Conditions for an energy difference from 2-RDM bounds: 6 electrons in 6 orbitals of germene with the three bonds at C each 32° out of plane

Germene (CH₄Ge, SMILES C=[GeH2]), with the three bonds at C each 32° out of plane. Bond lengths in Å: C–Ge 1.80; Ge–H5, Ge–H6 1.50. We keep 6 electrons in 6 localized RHF/def2-SVP orbitals, and freeze the other 36. Filled in the mean field: 1 = σ(Ge–H5), 2 = σ(Ge–H6), 3 = sp(C) − sp(Ge). Empty: 4 = π*(C–Ge), 5 = σ*(Ge–H5), 6 = σ*(Ge–H6).

H = Σ h_pq E_pq + ½ Σ (pq|rs)(E_pq E_rs − δ_qr E_ps), where E_pq = a_p†a_q + b_p†b_q, and a and b annihilate up and down electrons. Our bounds are for this finite model, defined by these rounded integrals, with h_pq = h_qp, (pq|rs) = (qp|rs) = (rs|pq) and all others zero. Repulsion integrals under 10 were replaced by their mean field. All energies are in millihartree.
h11 = −2131, h22 = −2131, h33 = −1642, h44 = −1563, h55 = −1492, h66 = −1492, h12 = −77, h13 = 39, h14 = −1, h15 = −59, h16 = −67, h23 = 39, h24 = −1, h25 = −67, h26 = −59, h34 = 118, h35 = 51, h36 = 51, h45 = −29, h46 = −29, h56 = −53
(11|11) = 574, (11|22) = 268, (11|33) = 222, (11|44) = 272, (11|55) = 484, (11|66) = 294, (22|22) = 574, (22|33) = 222, (22|44) = 272, (22|55) = 294, (22|66) = 484, (33|33) = 408, (33|44) = 354, (33|55) = 242, (33|66) = 242, (44|44) = 353, (44|55) = 282, (44|66) = 282, (55|55) = 454, (55|66) = 306, (66|66) = 454
(14|14) = 16, (15|15) = 111, (16|16) = 19, (24|24) = 16, (25|25) = 19, (26|26) = 111, (34|34) = 114, (35|35) = 10, (36|36) = 10, (45|45) = 15, (46|46) = 15, (56|56) = 21
(11|14) = −14, (11|15) = −83, (11|25) = 39, (11|26) = 42, (11|34) = −49, (11|35) = −25, (11|45) = 14, (11|46) = −11, (11|56) = 26, (22|15) = 42, (22|16) = 39, (22|24) = −14, (22|26) = −83, (22|34) = −49, (22|36) = −25, (22|45) = −11, (22|46) = 14, (22|56) = 26, (33|14) = 12, (33|15) = 29, (33|24) = 12, (33|26) = 29, (33|34) = 79, (33|56) = −21, (44|14) = 10, (44|15) = 34, (44|24) = 10, (44|26) = 34, (44|34) = 20, (55|15) = −67, (55|25) = 25, (55|26) = 39, (55|34) = −45, (55|35) = −16, (55|56) = 17, (66|15) = 39, (66|16) = 25, (66|26) = −67, (66|34) = −45, (66|36) = −16, (66|56) = 17
(12|15) = 11, (12|26) = 11, (13|34) = 10, (14|15) = 10, (14|45) = 12, (15|16) = 13, (16|56) = 14, (23|34) = 10, (24|26) = 10, (24|46) = 12, (25|26) = 13, (25|56) = 14

Let Δ be the energy of the lowest triplet with 6 electrons less that of the lowest singlet with 6, which is a spin gap within these orbitals. The difference of two lower bounds only estimates Δ. A rigorous window takes each lower bound against the other state's upper bound, so its width is the sum of the two gaps. Which conditions narrow it? The variational 2-RDM (two-electron reduced density matrix) lower bound, or bootstrap, is a semidefinite program. Its unknowns are the one- and two-body moments (expectation values), and it minimizes ⟨H⟩ under conditions that the true state meets. The moments that it finds, the minimizer, need not be those of any state. They can be taken real, and averaged over spin rotations. For an open shell, averaging over rotations makes the program smaller but the bound weaker. We start with the sum rules ⟨N⟩ = 6, ⟨E_pq N⟩ = 6⟨E_pq⟩ and ⟨S²⟩ = 0 for the singlet, or ⟨N⟩ = 6, ⟨E_pq N⟩ = 6⟨E_pq⟩ and ⟨S²⟩ = 2 for the triplet, and with ⟨O†O⟩ ≥ 0 for every O that removes two electrons (the P condition), adds two (Q) or moves one (G). At each step we try further conditions, going on to larger ones, up to a limit, if none gains much. We shortlist them by their results, and from that list keep for both states the cheapest that narrows the window at least half as much as the best. Where a cost differs between the states we give the larger.

For orbital 1, say, α1 = a1†a1, β1 = b1†b1, α1′ = 1 − α1, n1 = E11, m1 = 2 − n1, q1 = n1 − 1, S1 is its spin, and z1, s1 and d1 project on zero, single and double occupation. Numbers are computed in floating point unless they are called proved. Proved bounds are rounded outwards. Unproved energies and gains can be off by 1 in their last digit, as we round them so that they add up. Working uses the printed numbers, an expectation value given without working uses the unrounded moments, and a 0 may be a small number rounded.

The upper bounds come from trial states. Their main configurations are given as the number of electrons in each orbital, with their weights rounded down.
With 6 electrons, the lowest singlet eigenvector is at −7455.855, with 222000 91.2%, 220200 6.3%, 022020 0.71%, 202002 0.71%, 221100 0.47%, 211200 0.05%.
With 6 electrons, the lowest triplet eigenvector is at −7359.104, with 221100 95.1%, 212100 0.96%, 122100 0.96%, 021120 0.72%, 201102 0.72%, 221010 0.54%.
They put Δ at 96.751.

Step 1. P, Q and G leave gaps of 1.862 and 6.462. So the difference of the two lower bounds has an error of −4.600, and the window on Δ has width 8.324.

We look at the singlet. We show a few of the moments, rounded, in units of 10⁻⁴. We mostly pick ones that differ a lot from the trial state's, or that a test below depends on.
moment | meaning | trial state | minimizer
m1n4 | holes in σ(Ge–H5) times electrons in π*(C–Ge) | 49 | 196
m2n4 | holes in σ(Ge–H6) times electrons in π*(C–Ge) | 49 | 196
m3n5 | holes in orbital 3 times electrons in σ*(Ge–H5) | 29 | 165
n4n5 | electrons in π*(C–Ge) times electrons in σ*(Ge–H5) | 28 | 165
E51² | a pair from σ(Ge–H5) to σ*(Ge–H5) | −1745 | −1849
E62² | a pair from σ(Ge–H6) to σ*(Ge–H6) | −1745 | −1849
E65m3 | an electron from σ*(Ge–H5) to σ*(Ge–H6), times holes in orbital 3 | 11 | −137
Against the trial state, the minimizer changes the terms of H that move no electrons by +3.65. Among the others, it saves most on moving a pair from σ(Ge–H5) to σ*(Ge–H5) (−1.15), then a pair from σ(Ge–H6) to σ*(Ge–H6) (−1.15), then an electron from σ*(Ge–H5) to σ*(Ge–H6) (−0.69).
With K = n4 + n5 + n6 electrons excited, ⟨K(K − 1)⟩/⟨K⟩ would be 1 for double excitations alone. It is 1.03 in the trial state and 1.41 in the minimizer, whose excitations come in larger bunches.

To find the numbered tests, we scan thousands of simple inequalities at the minimizer, and pick a few that it breaks, favouring short ones with a large estimated gain. For contrast, we sometimes add one that it meets.

(1) W = 8 S4·S6 + 3 S3·S6 vanishes unless σ*(Ge–H6) has an unpaired electron. If only orbital 4 has one too, W ≥ −6, and if only 3 has, W ≥ −9/4. If both have, W is 11/4 in the quartet and −25/4 or ¾ in the doublets. So W ≥ −(25/4) s6.
⟨(25/4) s6 + 8 S4·S6 + 3 S3·S6⟩ = (25/4)(12) + 8(−8) + 3(−1) = 8, so it holds. The trial state gives 43.

Erdahl's T1 condition is ⟨O†O + OO†⟩ ≥ 0 for any sum O of products of three annihilators. The three-body terms cancel.
(2) This tests the amplitude for moving an electron from σ*(Ge–H5) to σ*(Ge–H6) with the T1 operators u = a3a4a5, v = a3a4a6 and w = a3a5a6, writing (u,v) for ⟨u†v + vu†⟩.
(u,u) = ⟨α3α4α5 + α3′α4′α5′⟩ = ⟨½ m3 − ¼ m3n4 − ¼ m3n5 + ¼ n4n5 + ⅓ S3·S4 + ⅓ S3·S5 + ⅓ S4·S5⟩ = ½(1372) − ¼(2681) − ¼(165) + ¼(165) + ⅓(−36) + ⅓(−1) + ⅓(−8) = 0.75
(v,v) = ⟨α3α4α6 + α3′α4′α6′⟩ = ⟨½ m3 − ¼ m3n4 − ¼ m3n6 + ¼ n4n6 + ⅓ S3·S4 + ⅓ S3·S6 + ⅓ S4·S6⟩ = ½(1372) − ¼(2681) − ¼(165) + ¼(165) + ⅓(−36) + ⅓(−1) + ⅓(−8) = 0.75
(w,w) = ⟨α3α5α6 + α3′α5′α6′⟩ = ⟨½ m3 − ¼ m3n5 − ¼ m3n6 + ¼ n5n6 + ⅓ S3·S5 + ⅓ S3·S6 + ⅓ S5·S6⟩ = ½(1372) − ¼(165) − ¼(165) + ¼(86) + ⅓(−1) + ⅓(−1) + ⅓(0) ≈ 624
(u,v) = ⟨−a6†a5α3′ + a6†a5α4⟩ = ⟨−⅙ E65m3 + ⅙ E65n4 − ⅙ E63E35 − ⅙ E45E64⟩ = −⅙(−137) + ⅙(−101) − ⅙(−64) − ⅙(32) ≈ 11.3
(u,w) = ⟨a6†a4α3′ − a6†a4α5⟩ = ⟨⅙ E64m3 − ⅙ E64n5 + ⅙ E63E34 + ⅙ E54E65⟩ = ⅙(108) − ⅙(−52) + ⅙(64) + ⅙(47) ≈ 45
(v,w) = ⟨−a5†a4α3′ + a5†a4α6⟩ = ⟨−⅙ E54m3 + ⅙ E54n6 − ⅙ E53E34 − ⅙ E64E56⟩ = −⅙(108) + ⅙(−52) − ⅙(64) − ⅙(47) ≈ −45
For O = 6u − 6v − w, (O,O) = 36(0.75) + 36(0.75) + 624 − 72(11.3) − 12(45) + 12(−45) ≈ −1216, which is impossible. The trial state gives 194.

We look at the triplet.
moment | meaning | trial state | minimizer
s3 | orbital 3 singly occupied | 9790 | 9292
s4 | π*(C–Ge) singly occupied | 9880 | 9407
m1n5 | holes in σ(Ge–H5) times electrons in σ*(Ge–H5) | 319 | 514
S3·S6 | spin correlation of orbital 3 and σ*(Ge–H6) | 15 | 69
E51² | a pair from σ(Ge–H5) to σ*(Ge–H5) | −1702 | −2100
Against the trial state, the minimizer changes the terms of H that move no electrons by +9.61. Among the others, it saves most on moving a pair from σ(Ge–H5) to σ*(Ge–H5) (−4.42), then a pair from σ(Ge–H6) to σ*(Ge–H6) (−4.42), then a pair from orbital 3 to π*(C–Ge) (−2.87).

(3) An odd number of electrons in σ(Ge–H5), orbital 3 and σ*(Ge–H5) leaves a net spin. With Y = m1 − q3 − n5 and T = S1 − S3 + S5, Y + 2Tz is odd, so its square is at least 1, and averaging over rotations gives 3Y² + 4T² ≥ 3.
⟨Y²⟩ = ⟨1 + m1 + n5 + 2 z1 − s3 + 2 d5 − 2 m1q3 − 2 m1n5 + 2 q3n5⟩ = 10000 + 380 + 325 + 2(130) − 9292 + 2(122) − 2(113) − 2(514) + 2(1) = 665
⟨T²⟩ = ⟨¾ s1 + ¾ s3 + ¾ s5 − 2 S1·S3 + 2 S1·S5 − 2 S3·S5⟩ = ¾(120) + ¾(9292) + ¾(80) − 2(63) + 2(3) − 2(69) = 6861
⟨3Y² + 4T² − 3⟩ = 3(665) + 4(6861) − 30000 = −561, which is impossible. The trial state gives 344.

(4) The spin of orbital 3 can couple to σ*(Ge–H6) only while that holds one electron, and S3·S6 is −¾ in a singlet and ¼ in a triplet. So S3·S6 ≤ ¼ s6.
⟨¼ s6 − S3·S6⟩ = ¼(80) − 69 = −49, which is impossible. The trial state gives 3.

T2 is like T1, but for products of a creator followed by two annihilators. Braces limit O to some orbitals. Three sets in braces give the orbitals for each of O's three factors. Doublet or quartet limits O to that spin. We can ask that a few orbitals have a positive reduced density matrix, with only the electron numbers and spins that the other orbitals can complete. Its higher moments are new unknowns, shared with any other condition on those orbitals.
A condition's cost is its number of Lagrange multipliers: one for an equation or inequality, and r(r + 1)/2 for each spin block with r rows, which makes 2034 for P, Q and G. Its gain is the rise in the bound when we add it and solve again.
To search for good orbitals for a type of condition, we estimate the gains of many choices for one state, solve with up to three of the most promising, and list the best for that state. Other candidates may just take the orbitals of a numbered test. In all we solve with 19 conditions, and list 10.
condition | cost | singlet's gain | triplet's gain | error | width
(2) alone | 1 | 0.196 | 0.000 | −4.796 | 8.128
density matrix of {2,3} | 15 | 0.000 | 0.508 | −4.092 | 7.816
density matrix of {3,6} | 15 | 0.000 | 0.412 | −4.188 | 7.912
(4) for every choice of orbitals | 30 | 0.000 | 1.664 | −2.936 | 6.660
T1 on {3}{4,5}{5,6} | 34 | 0.205 | 0.000 | −4.805 | 8.119
quartet T2 on {4,5,6} | 45 | 0.624 | 0.013 | −5.211 | 7.687
(3) for every choice of orbitals | 60 | 0.000 | 0.665 | −3.935 | 7.659
density matrix of {1,3,5} | 105 | 0.105 | 0.958 | −3.747 | 7.261
T1 on {1,6}{2,5}{3,4} | 172 | 0.000 | 2.180 | −2.420 | 6.144
T1 on {1,3,4,5} | 220 | 0.144 | 1.863 | −2.881 | 6.317
We keep (4) for every choice of orbitals, and the gaps become 1.862 and 4.798.

Step 2. The triplet has the larger gap.
moment | meaning | trial state | minimizer
s3 | orbital 3 singly occupied | 9790 | 9460
s4 | π*(C–Ge) singly occupied | 9880 | 9596
m2n6 | holes in σ(Ge–H6) times electrons in σ*(Ge–H6) | 319 | 436
S2·S3 | spin correlation of σ(Ge–H6) and orbital 3 | 1 | 38
E51² | a pair from σ(Ge–H5) to σ*(Ge–H5) | −1702 | −1870

The negative eigenvalues of the whole T1 matrix, over spin orbitals, add up to −1387 in those units, with most weight on products of the orbitals 145 (9%), 246 (9%), 135 (8%) and 236 (8%). Those of T2 add up to −4878, led by 5†26 (3%), 6†15 (3%), 5†45 (3%) and 6†46 (3%).

(5) This tests the amplitude for moving an electron from π*(C–Ge) to σ*(Ge–H6) with the T1 operators u = b2a3a6, v = a2b3a6 and w = b2a3a4.
(u,u) = ⟨β2α3α6 + β2′α3′α6′⟩ = ⟨¼ m2 + ¼ n6 − ¼ m2q3 − ¼ m2n6 + ¼ q3n6 − ⅓ S2·S3 − ⅓ S2·S6 + ⅓ S3·S6⟩ = 19
(v,v) = ⟨α2β3α6 + α2′β3′α6′⟩ = ⟨¼ m2 + ¼ n6 − ¼ m2q3 − ¼ m2n6 + ¼ q3n6 − ⅓ S2·S3 + ⅓ S2·S6 − ⅓ S3·S6⟩ = 6
(w,w) = ⟨β2α3α4 + β2′α3′α4′⟩ = ⟨¼ + ¼ q3 + ¼ q4 − ¼ m2q3 − ¼ m2q4 + ¼ q3q4 − ⅓ S2·S3 − ⅓ S2·S4 + ⅓ S3·S4⟩ = 3180
(u,v) = ⟨−a2†b3†b2a3⟩ = ⟨⅔ S2·S3⟩ = 25
(u,w) = ⟨−a6†a4β2′ + a6†a4α3⟩ = ⟨⅙ E64 − ⅓ E64m2 + ⅙ E64q3 + ⅙ E62E24 − ⅙ E34E63⟩ = 268
(v,w) = 0
For O = 10u − 8v − w, (O,O) = 100(19) + 64(6) + 3180 − 160(25) − 20(268) + 16(0) = −3896, which is impossible. The trial state gives 1560.

T2′ extends T2 by letting each of its two squares add its own single annihilators, on any of the same orbitals, to O.
We solve with 27 conditions, and list 11.
condition | cost | singlet's gain | triplet's gain | error | width
(5) with any coefficients | 6 | 0.000 | 0.174 | −2.762 | 6.486
T1 on {2}{3}{4,6} | 13 | 0.000 | 0.261 | −2.675 | 6.399
quartet T2 on {1,2,3} | 45 | 0.016 | 0.000 | −2.952 | 6.644
T2′ on {4,5} | 81 | 0.021 | 0.042 | −2.915 | 6.597
T2′ on {1,3} | 81 | 0.000 | 0.218 | −2.718 | 6.442
density matrix of {1,2,3} | 105 | 0.017 | 0.865 | −2.088 | 5.778
T1 on {2,3,4,6} | 220 | 0.144 | 0.932 | −2.148 | 5.584
T2′ on {2,3,6}†{2,6}{3,4} | 606 | 0.011 | 0.695 | −2.252 | 5.954
density matrix of {2,4,5,6} | 860 | 1.198 | 2.335 | −1.799 | 3.127
T1 on {1,2,4,5,6} | 875 | 1.098 | 2.046 | −1.988 | 3.516
T2′ on {4,5,6}†{2,6}{2,3,4,5} | 1771 | 0.667 | 0.989 | −2.614 | 5.004
We keep the density matrix of {2,4,5,6}, and the gaps become 0.664 and 2.463.

Step 3. The triplet has the larger gap.
moment | meaning | trial state | minimizer
s3 | orbital 3 singly occupied | 9790 | 9701
m2q3 | holes in σ(Ge–H6) times excess electrons in orbital 3 | 107 | 150
q3n5 | excess electrons in orbital 3 times electrons in σ*(Ge–H5) | 5 | 122
S2·S3 | spin correlation of σ(Ge–H6) and orbital 3 | 1 | 30
E51² | a pair from σ(Ge–H5) to σ*(Ge–H5) | −1702 | −1806

(6) This tests the spins and occupations of σ(Ge–H6), orbital 3 and σ*(Ge–H6) with the T1 operators u = a2b3a6, v = a2a3b6 and w = b2a3a6.
(u,u) = ⟨α2β3α6 + α2′β3′α6′⟩ = ⟨¼ m2 + ¼ n6 − ¼ m2q3 − ¼ m2n6 + ¼ q3n6 − ⅓ S2·S3 + ⅓ S2·S6 − ⅓ S3·S6⟩ = 6
(v,v) = ⟨α2α3β6 + α2′α3′β6′⟩ = ⟨¼ m2 + ¼ n6 − ¼ m2q3 − ¼ m2n6 + ¼ q3n6 + ⅓ S2·S3 − ⅓ S2·S6 − ⅓ S3·S6⟩ = 23
(w,w) = ⟨β2α3α6 + β2′α3′α6′⟩ = ⟨¼ m2 + ¼ n6 − ¼ m2q3 − ¼ m2n6 + ¼ q3n6 − ⅓ S2·S3 − ⅓ S2·S6 + ⅓ S3·S6⟩ = 19
(u,v) = ⟨−a3†b6†b3a6⟩ = ⟨⅔ S3·S6⟩ = 15
(u,w) = ⟨−a2†b3†b2a3⟩ = ⟨⅔ S2·S3⟩ = 20
(v,w) = ⟨−a2†b6†b2a6⟩ = ⟨⅔ S2·S6⟩ = 2
For O = 2u − v − w, (O,O) = 4(6) + 23 + 19 − 4(15) − 4(20) + 2(2) = −70, which is impossible. The trial state gives 54. Mixing in 70/124 ≈ 56% of the trial state would repair it, so alone it can close at most that much of the gap.

We solve with 11 conditions, and list 5.
condition | cost | singlet's gain | triplet's gain | error | width
(6) alone | 1 | 0.000 | 0.062 | −1.737 | 3.065
T2′ on {2,3} | 81 | 0.000 | 0.111 | −1.688 | 3.016
density matrices of {1,2,3}, {1,4,5}, {2,3,4} and {2,3,6} | 420 | 0.079 | 0.905 | −0.973 | 2.143
quartet T2 on {1,2,3,4,5} | 1275 | 0.232 | 0.288 | −1.743 | 2.607
T1 on {1,2,5,6}{1,2,5,6}{2,3,4,5,6} | 1514 | 0.315 | 1.492 | −0.622 | 1.320
We keep the density matrices of {1,2,3}, {1,4,5}, {2,3,4} and {2,3,6}, and the gaps become 0.585 and 1.558.

Step 4. The triplet has the larger gap.
moment | meaning | trial state | minimizer
s3 | orbital 3 singly occupied | 9790 | 9748
m1m2 | holes in σ(Ge–H5) times holes in σ(Ge–H6) | 10 | 78
m2n5 | holes in σ(Ge–H6) times electrons in σ*(Ge–H5) | 16 | 70
E31 | an electron from σ(Ge–H5) to orbital 3 | −986 | −1045
E51 | an electron from σ(Ge–H5) to σ*(Ge–H5) | 74 | 84

We solve with 14 conditions, and list 7.
condition | cost | singlet's gain | triplet's gain | error | width
T1 on {1,2,3,5} | 220 | 0.013 | 0.089 | −0.897 | 2.041
density matrices of {1,3,4}, {1,3,5} and {2,3,5} | 315 | 0.054 | 0.197 | −0.830 | 1.892
T2′ on {1,3,4} | 606 | 0.011 | 0.018 | −0.966 | 2.114
density matrix of {1,2,3,5} | 860 | 0.240 | 0.450 | −0.763 | 1.453
T1 on {1,2,4,5,6} | 875 | 0.195 | 0.254 | −0.914 | 1.694
all of T1 | 2695 | 0.462 | 1.086 | −0.349 | 0.595
quartet T2 | 4095 | 0.447 | 0.387 | −1.033 | 1.309
We keep all of T1, and the gaps become 0.123 and 0.472.

For comparison, P, Q and G would leave 0.185 and 0.639 with all of T1 at a cost of 2695, or 0.013 and 0.175 with all of T2′ at a cost of 30201.

For the member of the multiplet with Sz = S, which S₊ annihilates, instead of the average over rotations, P, Q and G alone would cost 5772 and leave an energy gap of 0.757 for the triplet.

For the conditions that we kept, the Lagrange multipliers write H as a constant plus terms with nonnegative expectation values (a sum-of-squares certificate, too long to print). Rounding them and the trial states, checking in exact arithmetic and rounding the result outwards proves −7455.978 ≤ E(singlet) ≤ −7455.854 and −7359.576 ≤ E(triplet) ≤ −7359.103.
So 96.278 ≤ Δ ≤ 96.875.